Three lower bounds compared for a sech-type well in three-dimensional hyperbolic space

(a) A particle in three-dimensional hyperbolic space of curvature −1 has H = −∇² + V with V = −4 sech⁴r − 8 sech⁶r (ħ²/2m = 1), where r is the distance from a fixed point. E₀ is its lowest energy. Bound E₀ by a solvable potential, by a factorization and by Temple's inequality.
(b) As in (a), with V = −4 sech⁴r − 12 sech⁶r.

Bounds are rounded outwards (lower ones down, upper ones up), and energy variances are rounded up. Gaps, percentages and ratios of misses come from the rounded numbers as printed.

(a) The ground state has no node, so work among radial states. Here ∇²ψ = ψ″ + 2ψ′ coth r, with weight sinh²r. Put y = sech²r ∈ (0, 1], so that y′ = −2y tanh r, tanh²r = 1 − y and V = −4y² − 8y³.

The Pöschl–Teller potential V₀ = −12y has levels eₙ = 1 − (2 − 2n)² for n < 1, and a continuum from 1. Since
  V − V₀ = 12y − 4y² − 8y³ = y(1 − y)(12 + 8y) ≥ 0
min–max gives E₀ ≥ −3.

For real W(r), integrating ‖ψ′ + Wψ‖² by parts gives H = A†A + U, with A = d/dr + W and U = V + div W − W², where div W = W′ + 2W coth r. As A†A ≥ 0, E₀ ≥ inf U, and a number lies under U if the difference can be written with no negative term. With W = (a + by) tanh r, U = 2a − a² + (a² − 2ab + a)y + (2ab − b² + 3b − 4)y² + (b² − 8)y³, and inf U is largest near a = 1.76 and b = 2.21. For W = (71/40 + 11y/5) tanh r,
  div W = 71/20 + 71y/40 + 33y²/5 and W² = 5041/1600 + 1491y/320 − 297y²/100 − 121y³/25
  U = 639/1600 − 923y/320 + 557y²/100 − 79y³/25
  U + 3/40 = (1 − y)[(79/25)(y − 241/632)² + 47/3160] ≥ 0
so E₀ ≥ −3/40 = −0.075.

Let E₁ be the bottom of the rest of the spectrum in this sector. With the same comparison to V₀ = −12y, min–max gives E₁ ≥ 1. If E₁ ≥ ρ, then (H − E₀)(H − ρ) ≥ 0, so a state of mean energy η < ρ and variance σ² gives Temple's bounds η − σ²/(ρ − η) ≤ E₀ ≤ η.

For ψ = (1 + y)φ with φ = (sech r)^(5/2), Hψ = (−5/4 − 5y/2 + 83y²/4 − 12y³ − 8y⁴)φ. Averaging over the normalized φ², ⟨yⁿ⁺¹⟩/⟨yⁿ⟩ = (2n + 3)/(2(n + 3)), so ⟨y⟩ = 1/2, ⟨y²⟩ = 5/16, ⟨y³⟩ = 7/32, ⟨y⁴⟩ = 21/128, ⟨y⁵⟩ = 33/256, ⟨y⁶⟩ = 429/4096, ⟨y⁷⟩ = 715/8192 and ⟨y⁸⟩ = 2431/32768. Then
  ‖ψ‖² = ⟨1 + 2y + y²⟩ = 1 + 1 + 5/16 = 37/16
  (ψ, Hψ) = ⟨−5/4 − 15y/4 + 73y²/4 + 35y³/4 − 20y⁴ − 8y⁵⟩ = −5/4 − 15/8 + 365/64 + 245/128 − 105/32 − 33/32 = 23/128
  ‖Hψ‖² = ⟨25/16 + 25y/4 − 365y²/8 − 295y³/4 + 8169y⁴/16 − 458y⁵ − 188y⁶ + 192y⁷ + 64y⁸⟩ = 25/16 + 25/8 − 1825/128 − 2065/128 + 171549/2048 − 7557/128 − 20163/1024 + 2145/128 + 2431/512 = 1715/2048
so η = (23/128)/(37/16) = 23/296 and σ² = (1715/2048)/(37/16) − (23/296)² < 0.357. Thus E₀ ≥ 23/296 − 0.357/(1 − 23/296) > −0.310.

So −0.075 ≤ E₀ ≤ 0.078, a gap of 16% of the binding energy (0.979 below the continuum at 1). Numerically (uncertified) E₀ ≈ 0.0213. On the same scale the lower bounds −3.000, −0.075 and −0.310 miss it by 309%, 9.8% and 34%, and the upper by 5.8%. Here the factorization comes 0.3313/0.0963 ≈ 3.4 times closer than Temple's inequality.

(b) Put y = sech²r ∈ (0, 1], so that y′ = −2y tanh r, tanh²r = 1 − y and V = −4y² − 12y³.

The Pöschl–Teller potential V₀ = −63y/4 has levels eₙ = 1 − (5/2 − 2n)² for n < 5/4, and a continuum from 1. Since
  V − V₀ + 1/4 = 1/4 + 63y/4 − 4y² − 12y³ = (1 − y)(1/4 + 16y + 12y²) ≥ 0
min–max gives E₀ ≥ −21/4 − 1/4 = −11/2.

With W = (a + by) tanh r, U = 2a − a² + (a² − 2ab + a)y + (2ab − b² + 3b − 4)y² + (b² − 12)y³, and inf U is largest near a = 2.11 and b = 2.80. For W = (19/9 + 14y/5) tanh r,
  div W = 38/9 + 19y/9 + 42y²/5 and W² = 361/81 + 2983y/405 − 896y²/225 − 196y³/25
  U = −19/81 − 2128y/405 + 1886y²/225 − 104y³/25
  U + 209/162 = (y − 1/2)²(38/9 − 104y/25) + 16y/2025 ≥ 0
so E₀ ≥ −209/162 > −1.291.

The Pöschl–Teller potential V₀ = −414y/25 has levels eₙ = 1 − (13/5 − 2n)² for n < 13/10, and a continuum from 1. Since
  V − V₀ = 414y/25 − 4y² − 12y³ = y(1 − y)(16 + 12y) + 14y/25 ≥ 0
min–max gives E₁ ≥ 16/25 > 3/5.

For ψ = (1 + y)φ with φ = (sech r)^(7/2), (H + 1)ψ = (−17/4 − 5y/2 + 127y²/4 − 16y³ − 12y⁴)φ. Averaging over the normalized φ², ⟨yⁿ⁺¹⟩/⟨yⁿ⟩ = (2n + 5)/(2(n + 4)), so ⟨y⟩ = 5/8, ⟨y²⟩ = 7/16, ⟨y³⟩ = 21/64, ⟨y⁴⟩ = 33/128, ⟨y⁵⟩ = 429/2048, ⟨y⁶⟩ = 715/4096, ⟨y⁷⟩ = 2431/16384 and ⟨y⁸⟩ = 4199/32768. Then
  ‖ψ‖² = ⟨1 + 2y + y²⟩ = 1 + 5/4 + 7/16 = 43/16
  (ψ, (H + 1)ψ) = ⟨−17/4 − 27y/4 + 117y²/4 + 63y³/4 − 28y⁴ − 12y⁵⟩ = −17/4 − 135/32 + 819/64 + 1323/256 − 231/32 − 1287/512 = −121/512
  ‖(H + 1)ψ‖² = ⟨289/16 + 85y/4 − 2109y²/8 − 91y³/4 + 19041y⁴/16 − 956y⁵ − 506y⁶ + 384y⁷ + 144y⁸⟩ = 289/16 + 425/32 − 14763/128 − 1911/256 + 628353/2048 − 102531/512 − 180895/2048 + 7293/128 + 37791/2048 = 4509/2048
so η = −1 + (−121/512)/(43/16) = −1497/1376 and σ² = (4509/2048)/(43/16) − (121/1376)² < 0.812. Thus E₀ ≥ −1497/1376 − 0.812/(3/5 + 1497/1376) > −1.569.

So −1.291 ≤ E₀ ≤ −1.087, a gap of 9.3% of the binding energy (2.19 below the continuum at 1). Numerically (uncertified) E₀ ≈ −1.1936. On the same scale the lower bounds −5.500, −1.291 and −1.569 miss it by 197%, 4.4% and 17%, and the upper by 4.9%. Here the factorization comes 0.3754/0.0974 ≈ 3.9 times closer than Temple's inequality.